Certified correlations of the spin-(2, ½, 1, ½) Heisenberg chain of corner-sharing pentagons

Each cell n ∈ ℤ has spins aₙ, bₙ, cₙ and dₙ of lengths 2, ½, 1 and ½ (ħ = 1), and

H = Σₙ [aₙ·bₙ + bₙ·dₙ + dₙ·aₙ₊₁ + aₙ·cₙ + cₙ·aₙ₊₁].

Bound the mean of O = aₙ·cₙ, averaged over n, in every ground state, and then other correlations.

Bounds are rounded outwards (lower ones down, upper ones up). Widths come from the printed bounds.

The spectrum of O runs from −3 to 2. A matrix-product state of bond dimension χ = 48 has energy at most U = −7.3602 per cell. A ground state of H is a trial state for H + tΣₙO, so if that operator's energy is at least L(t), then t⟨O⟩ ≥ L(t) − U.

For t = 2, that operator is the sum of the translates of

K = a₁·b₁ + b₁·d₁ + d₁·a₂ + 3 a₁·c₁ + c₁·a₂.

The lowest sectors of K begin at −11.651 for total spin 1, −13.145 for 2 and −11.524 for 3. So ⟨O⟩ ≥ (−13.145 + 7.3602)/2 ≥ −2.893.

For t = −0.5, take

K = a₁·b₁ + b₁·d₁ + d₁·a₂ + 0.5 a₁·c₁ + c₁·a₂.

The lowest sectors of K begin at −5.019 for total spin 0, −5.982 for 1 and −6.6205 for 2. So ⟨O⟩ ≤ (−6.621 + 7.3602)/(−0.5) ≤ −1.478.

Averaged over translations, any state's density matrix on the consecutive sites b₁, c₁, d₁, a₂, b₂, c₂, d₂, a₃ (written b₁…a₃) has equal marginals on its first and last four spins. Minimizing the energy over all such matrices, at round values of t picked with hindsight from the optimization below, gives:

t | L(t) | ⟨O⟩
−1 | −6.080 | ≤ −1.280
−0.5 | −6.489 | ≤ −1.742
−0.2 | −7.1193 | ≤ −1.204
1 | −10.178 | ≥ −2.818
2 | −12.954 | ≥ −2.797
5 | −21.639 | ≥ −2.856

With t optimized for each side (in places only coarsely), and shown rounded, the interval closes as follows. Each row rests on separate certificates, which are not printed. Widths are fractions of the operator's spectral range.

best cluster tried of each length, by L(0) | L(0) | best t found (lower, upper) | ⟨O⟩ | width | time
a₁…a₂ | −7.727 | 2.4, −0.668 | −2.889 to −1.546 | 27% | 1 s
a₁…b₂ | −7.644 | 2.076, −0.5792 | −2.871 to −1.672 | 24% | 0.5 s
a₁…c₂ | −7.589 | 1.63, −0.552 | −2.794 to −1.743 | 21% | 0.7 s
b₁…a₃ | −7.588 | 1.63, −0.552 | −2.794 to −1.749 | 21% | 2 s

Without any U, b₁…a₃ allows −3 to 2; with U = −5.74999 (χ = 1), −3 to 0.321; with U = −6.961 (χ = 2), −2.936 to −1.130; with U = −7.26 (χ = 4), −2.846 to −1.577.

The same method bounds other means. The last two columns, from the density matrix that gives L(0) and from the trial state, are uncertified.

operator | spectral range | proved on b₁…a₃ | width | at L(0) | trial state
aₙ·bₙ | 2.5 | −1.5 to −1.130 | 15% | −1.468 | −1.448
bₙ·dₙ | 1 | −0.079 to 0.248 | 33% | 0.162 | 0.109
aₙ·cₙ | 5 | −2.794 to −1.749 | 21% | −2.407 | −2.287
bₙ·cₙ | 1.5 | 0.239 to 0.5 | 17% | 0.454 | 0.423
dₙ·bₙ₊₁ | 1 | 0.116 to 0.25 | 13% | 0.250 | 0.247
aₙ·dₙ | 2.5 | −1.263 to −0.094 | 47% | −0.766 | −0.555
cₙ·bₙ₊₁ | 1.5 | 0.221 to 0.5 | 19% | 0.454 | 0.447
aₙ·aₙ₊₁ | 10 | 1.718 to 3.978 | 23% | 3.281 | 2.617
bₙ·bₙ₊₁ | 1 | −0.132 to 0.25 | 38% | 0.164 | 0.136

These averages over n have consequences. The spins aₙ and bₙ are entangled for at least some n, as −1.13 < −1, the limit for separable states. The signs of ⟨bₙ·dₙ⟩ and ⟨bₙ·bₙ₊₁⟩ stay open.